Sharing out the kinetic energy in H₈⁷⁺ as a piece of the simple cubic lattice

Nuclei 1–8, each of charge 1, are fixed at (0,1,0), (0,1,1), (1,0,0), (1,0,1), (1,1,1), (1,2,1), (2,1,0) and (2,1,1). An electron in ℝ³, at distances r₁, …, r₈ from them, has H = −½Δ − 1/r₁ − … − 1/r₈ in atomic units. How well do fragments of fewer than 8 nuclei bound its ground energy E from below?

Bounds are rounded outwards (lower ones down, upper ones up). Gaps, and the percentages of them closed, come from the printed bounds.

The point group Cs makes the sites within {1,7} and {2,8} equivalent. The distances are
site | to 1 | to 2 | to 3 | to 4 | to 5 | to 6 | to 7 | to 8
1 | 0 | 1 | 1.41 | 1.73 | 1.41 | 1.73 | 2 | 2.24
2 | 1 | 0 | 1.73 | 1.41 | 1 | 1.41 | 2.24 | 2
3 | 1.41 | 1.73 | 0 | 1 | 1.41 | 2.24 | 1.41 | 1.73
4 | 1.73 | 1.41 | 1 | 0 | 1 | 2 | 1.73 | 1.41
5 | 1.41 | 1 | 1.41 | 1 | 0 | 1 | 1.41 | 1
6 | 1.73 | 1.41 | 2.24 | 2 | 1 | 0 | 1.73 | 1.41

If H is an average of Hamiltonians with charges on fewer sites, E is at least the average of their ground energies, since H's ground state is a trial state for each of these fragments. If each fragment's weight is shared among its images under Cs, it's enough to match the total charges 2 on {1,7}, 2 on {2,8}, 1 on {3}, 1 on {4}, 1 on {5} and 1 on {6}. Single atoms do best with charge 8 each and the weights 1/4, 1/4, 1/8, 1/8, 1/8 and 1/8, which gives E ≥ −32. For more sites, a search with linear programs picks weights, and charges in steps of 0.5. Beyond pairs it skips some sets of sites, favouring the most spread out. Pairs are certified in spheroidal coordinates, larger fragments by Birman–Schwinger.

With nearest-neighbour pairs:
−½Δ − 4/r₁ − 4/r₂ (sites 1 apart) ≥ −12.74, weight 1/2
−½Δ − 4/r₃ − 4/r₄ (sites 1 apart) ≥ −12.74, weight 1/4
−½Δ − 4/r₅ − 4/r₆ (sites 1 apart) ≥ −12.74, weight 1/4
The charges add up: (1/2)(4) = 2 on {1,7}; (1/2)(4) = 2 on {2,8}; (1/4)(4) = 1 on {3}; (1/4)(4) = 1 on {4}; (1/4)(4) = 1 on {5}; (1/4)(4) = 1 on {6}. So E ≥ −(1/2)(12.74) − (1/4)(12.74) − (1/4)(12.74) ≥ −12.74.

With all pairs:
−½Δ − 4/r₁ − 4/r₈ (sites 2.24 apart) ≥ −9.81, weight 1/2
−½Δ − 4/r₃ − 4/r₅ (sites 1.41 apart) ≥ −11.08, weight 1/4
−½Δ − 4/r₄ − 4/r₆ (sites 2 apart) ≥ −10.05, weight 1/4
The charges add up: (1/2)(4) = 2 on {1,7}; (1/2)(4) = 2 on {2,8}; (1/4)(4) = 1 on {3}; (1/4)(4) = 1 on {4}; (1/4)(4) = 1 on {5}; (1/4)(4) = 1 on {6}. So E ≥ −(1/2)(9.81) − (1/4)(11.08) − (1/4)(10.05) ≥ −10.19.

With triples:
−½Δ − 2.5/r₁ − 3/r₃ − 3/r₅ (sites 1.41, 1.41, 1.41 apart) ≥ −8.96, weight 1/9
−½Δ − 2.5/r₁ − 2.5/r₄ − 2.5/r₆ (sites 1.73, 1.73, 2 apart) ≥ −6.37, weight 2/15
−½Δ − 2.5/r₁ − 3/r₄ − 3/r₆ ≥ −7.69, weight 7/45
−½Δ − 3/r₁ − 3/r₄ − 3/r₆ ≥ −8.24, weight 1/15
−½Δ − 3/r₁ − 2.5/r₅ − 2.5/r₈ (sites 1.41, 2.24, 1 apart) ≥ −8.12, weight 4/15
−½Δ − 2.5/r₂ − 2.5/r₃ − 2.5/r₈ (sites 1.73, 2, 1.73 apart) ≥ −6.37, weight 4/15
The charges add up: (1/9)(2.5) + (2/15)(2.5) + (7/45)(2.5) + (1/15)(3) + (4/15)(3) = 2 on {1,7}; (4/15)(2.5) + (4/15)(5) = 2 on {2,8}; (1/9)(3) + (4/15)(2.5) = 1 on {3}; (2/15)(2.5) + (7/45)(3) + (1/15)(3) = 1 on {4}; (1/9)(3) + (4/15)(2.5) = 1 on {5}; (2/15)(2.5) + (7/45)(3) + (1/15)(3) = 1 on {6}. So E ≥ −(1/9)(8.96) − (2/15)(6.37) − (7/45)(7.69) − (1/15)(8.24) − (4/15)(8.12) − (4/15)(6.37) ≥ −7.46.

With quadruples:
−½Δ − 2/r₁ − 1.5/r₄ − 2/r₅ − 2/r₇ (sites 1.73, 1.41, 2, 1, 1.73, 1.41 apart) ≥ −6.60, weight 2/5
−½Δ − 2/r₁ − 2/r₄ − 2/r₅ − 2/r₇ ≥ −7.22, weight 1/10
−½Δ − 2/r₂ − 2.5/r₃ − 2/r₆ − 2/r₈ (sites 1.73, 1.41, 2, 2.24, 1.73, 1.41 apart) ≥ −6.77, weight 2/5
−½Δ − 2/r₂ − 2/r₄ − 2/r₆ − 2/r₈ (sites 1.41, 1.41, 2, 2, 1.41, 1.41 apart) ≥ −6.67, weight 1/10
The charges add up: (2/5)(4) + (1/10)(4) = 2 on {1,7}; (2/5)(4) + (1/10)(4) = 2 on {2,8}; (2/5)(2.5) = 1 on {3}; (2/5)(1.5) + (1/10)(2) + (1/10)(2) = 1 on {4}; (2/5)(2) + (1/10)(2) = 1 on {5}; (2/5)(2) + (1/10)(2) = 1 on {6}. So E ≥ −(2/5)(6.60) − (1/10)(7.22) − (2/5)(6.77) − (1/10)(6.67) ≥ −6.74.

All 8 nuclei together, with 9 Sturmian shells each, give −6.2953 ≤ E ≤ −6.2867 in 2.2 s. Gaps are measured from −6.2867.
fragments | site sets tried | lower | gap/(−E) | previous gap closed | added time
atoms | 6 | −32 | 409% | – | –
nearest-neighbour pairs | 5 | −12.74 | 103% | 75% | 0.1 s
all pairs | 18 | −10.19 | 62% | 40% | 0.5 s
triples | 14 | −7.46 | 19% | 70% | 29 s
quadruples | 11 | −6.74 | 7.2% | 61% | 26 s

By weight, the chosen pairs are 1.97 apart, against 1.53 over all 28 pairs. Searching again without one pair and its equivalents takes −10.19 to −10.34 for {3,5}, −10.34 for {4,6} and −10.31 for {1,8}. The pair bound lets each fragment choose its own state, with these uncertified moments:
state | ⟨−½Δ⟩ | ⟨1/r⟩ at 1,7 | ⟨1/r⟩ at 2,8 | ⟨1/r⟩ at 3 | ⟨1/r⟩ at 4 | ⟨1/r⟩ at 5 | ⟨1/r⟩ at 6
{1,8}, charges 4, 4 | 7.89 | 2.21 | 2.21 | – | – | – | –
{3,5}, charges 4, 4 | 7.24 | – | – | 2.29 | – | 2.29 | –
{4,6}, charges 4, 4 | 7.79 | – | – | – | 2.23 | – | 2.23
all 8 | 1.4 | 0.787 | 0.942 | 0.860 | 1.03 | 1.48 | 0.840
On average they pay 7.70 of kinetic energy for 17.9 of attraction, where the real state pays 1.4 for 7.7.

The nuclei repel by at least 19.66, so the −12.74 from nearest-neighbour pairs, unlike the atoms' bound, puts this geometry above −0.5, the energy of hydrogen and 7 distant bare nuclei.